The spin of five strongly repelling electrons on a seven-dot piece of the triangular lattice

The dots, with one orbital each, lie on a triangular grid:

 1   2
   3   4   5
 6   7

The 10 nearest-neighbour bonds are 1–2–3–4–5, 6–7, 1–3, 2–4, 3–6, 3–7 and 4–7. The Hamiltonian is H = −t Σ hᵢⱼ + U Σ nᵢ↑nᵢ↓, where hᵢⱼ = Σσ (c†ᵢσ cⱼσ + h.c.) hops along a bond. Here t = −1, so energies are in units of |t|.

This finite Hubbard model holds five electrons, and E(S) is its lowest energy with total spin S. Which spin does the ground state have at large U, and from which U on can that be proved?

Each U that suffices for the proof is rounded up, as are bounds marked ≤. Ratios come from the printed numbers.

The one-electron levels are −2, −1.5408, −1, −0.5125, 0.7719, 1 and 3.2814. The fully polarized state fills the lowest five, for an energy of −4.2814 at any U. Let T be the hopping, P project on states with no doubly occupied dot, and Q = 1 − P. At U = ∞ only PTP is left.

S | multiplets in P | in Q | lowest of T | lowest of PTP
1/2 | 105 | 385 | −8.0816 | −4.291281
3/2 | 84 | 140 | −7.0533 | −4.312626
5/2 | 21 | 0 | −4.2814 | −4.281394

The quartet wins at U = ∞, and since that state feels no repulsion, its energy E* ≈ −4.312626 is an upper bound at every U. For another spin, let γ be the height of PTP above E*, and κ the depth of T below E*, so that Q(H − E*)Q ≥ U − κ. With B = QTP, the Schur complement shows that this spin lies above E* once U > κ + ‖B(PTP − E*)⁻¹B†‖, and more crudely once U > κ + ‖B‖²/γ. For S = 1/2 the crude value is about 3.7690 + 20.37/0.021345. Keeping all of QHQ gives the exact U at which the spin passes E*. Each value is rounded up and verified (0.2 s in all), and covers every larger U. S = 5/2 has no states in Q, and stays above E*.

S | κ | γ | ‖B‖² | U that suffices: crude | with the resolvent | with all of QHQ
1/2 | 3.7690 | 0.021345 | 20.37 | 959 | 244 | 238

So the ground state is a quartet for every U ≥ 238. The crude test asks for 4.0 times that, and the resolvent for 1.03 times. The quartet's own energy is lower at finite U, and an upper bound found at one U holds for all smaller U. Using it in place of E* extends the proof a step at a time.

from U | E(3/2) ≤ | first other spin to reach it | proved down to U
238 | −4.3397 | 1/2 | 106
106 | −4.3736 | 1/2 | 62.1
62.1 | −4.4168 | 1/2 | 40.9
40.9 | −4.4708 | 1/2 | 28.7
28.7 | −4.5376 | 1/2 | 21.1
21.1 | −4.6174 | 1/2 | 16.1
16.1 | −4.7092 | 1/2 | 12.7
12.7 | −4.8099 | 1/2 | 10.3

Together these prove S = 3/2 for all U ≥ 10.3, where we stop. Uncertified values of E(S) − E*, for the spins that depend on U, are:

U | S = 1/2 | S = 3/2
10 | −0.512 | −0.621
20 | −0.238 | −0.321
50 | −0.081 | −0.129
100 | −0.030 | −0.065
200 | −0.004 | −0.032
500 | 0.011 | −0.013
1000 | 0.016 | −0.006

Other electron numbers N < 7 go the same way. Near ties at U = ∞ are left undecided.

N | E* | other S | κ | γ | ‖B‖² | U with the resolvent | with all of QHQ
2 | −3.5408 (S = 1) | 0 | 0.4592 | 0.1741 | 14.30 | 10.1 | 6.02
3 | −4.5408 (S = 3/2) | 1/2 | 1.0000 | 0.1322 | 15.19 | 22.2 | 18.2
4 | −5.0533 (S = 2) | 0 | 2.0283 | 0.3654 | 19.87 | 10.8 | 5.55
4 | the same | 1 | 1.4875 | 0.0589 | 15.89 | 54.5 | 50.4
6 | −3.281 (S = 2 or 3, within 0.01) | – | – | – | – | – | –